Is FMgI linear or bent?

Let ρ be the departure of the F–Mg–I angle of FMgI from 180°, in radians, and model the bend as motion in a whole plane with radius ρ. In cm⁻¹,

H = −0.946∇² + V, V = 3858ρ² + 168ρ⁴.

V was fitted to MP2/def2-TZVPP energies along a relaxed scan to ρ = 0.8 (rms error 0.6 cm⁻¹), and K = 0.946 comes from the mass-weighted length of that path's inner part; the rounded numbers define H. Its levels E(n, ℓ) have n radial nodes and angular momentum ℓ. Bound γ = 1 − 4[E(0,1) − E(0,0)]/[E(1,0) − E(0,0)], which is −1 for a harmonic linear molecule and +1 for a rigidly bent one. All claims are about this model, not about experiment.

Bounds, including derived ones, are rounded outwards (lower ones down, upper ones up). Slacks come from the printed numbers.

V is lowest at 180°, with harmonic quantum 2√(0.946·3858) = 120.8. Put t = ρ². The uncertainty relation in sector ℓ is ⟨−∇²⟩⟨t⟩ ≥ (ℓ + 1)², so a line under V(t) gives a bound. V exceeds its tangent at t = b by 168(t − b)². For ℓ = 0, b = 0.02 gives −0.0672 + 2√(0.946·3864.72), so E(0,0) ≥ 120.862. For ℓ = 1, b = 0.03 gives −0.1512 + 4√(0.946·3868.08), so E(0,1) ≥ 241.814. For ℓ = 2, b = 0.05 gives −0.420 + 6√(0.946·3874.8), so E(0,2) ≥ 362.84.

From above, the radial function ρ^p exp(−kt) has ⟨tʲ⟩ = (p + 1)…(p + j)/(2k)ʲ and kinetic energy 2Kk(1 + ℓ²/p), or 2Kk at ℓ = 0. For ℓ = 0, p = 0 and k = 32 give kinetic energy 60.54400 and ⟨V⟩ = 60.28125 + 0.08203, so E(0,0) ≤ 120.9073. For ℓ = 1, p = 1 and k = 32 give kinetic energy 121.08800 and ⟨V⟩ = 120.56250 + 0.24609, so E(0,1) ≤ 241.8966. For ℓ = 2, p = 2 and k = 32 give kinetic energy 181.63200 and ⟨V⟩ = 180.84375 + 0.49219, so E(0,2) ≤ 362.9680.

Barta's bound, the least local energy Hψ/ψ of a nodeless radial function, can follow the shape of V. The function exp(−32.43173t)(1 + 1.5t)^0.32 has local energy

(120.905 + 363.03t + 254.615t² + 229.329t³ + 378t⁴)/(1 + 1.5t)²,

which dips to 120.90535 at t = 0 and 120.90539 at t = 0.035. The table gives its minimum, checked by Sturm's theorem, and each bound's slack, which is its distance to the opposite bound in the last row of the final table, relative to the zero-point energy 120.9.

ℓ | Barta's function | bound | slack | slack of the tangent | slack from above
0 | exp(−32.43173t)(1 + 1.5t)^0.32 | 120.9053 | 0.0016% | 0.037% | 6.6×10⁻⁵%
1 | ρ exp(−32.9842t)(1 + 0.681t)^1.5 | 241.8933 | 0.0027% | 0.068% | 5.0×10⁻⁵%
2 | ρ² exp(−33.004t)(1 + 0.687t)^1.5 | 362.9624 | 0.0045% | 0.11% | 0.00017%

E(1,0) has a node, so Barta's bound does not reach it. Write V = −0.919968 + 3882.864ρ² + 168(ρ² − 0.074)², and replace the square of R = ρ² − 0.074 by RPR ≤ R², where P projects on N states of the oscillator in front, as Bazley and Fox do. That lowers every level and leaves a finite matrix. With Ritz values from above, in N + 1 states:

N | E(0,0) | E(0,1) | E(0,2) | E(1,0) | γ | time
1 | [120.866, 120.908] | [241.814, 241.897] | [362.84, 362.97] | [362.76, 363.05] | [−1.0018, −0.9969] | 10 ms
2 | [120.90722, 120.90723] | [241.89654, 241.89655] | [362.96780, 362.96781] | [362.88, 363.05] | [−1.0001, −0.9986] | 10 ms
3 | [120.90722, 120.90723] | [241.89654, 241.89655] | [362.96780, 362.96781] | [363.04981, 363.04982] | [−0.998647, −0.998645] | 10 ms

So in this model FMgI is close to the linear limit. E(1,0) − E(0,2), which is zero for an oscillator, lies in [0.082000, 0.082020]; first order in 168ρ⁴ gives 2·168·0.946/3858 = 0.0824.

Gaps and ratios use the printed bounds unless stated. Intermediate decimals and uncertified values are each rounded from full precision. The verdict uses the row N = 3.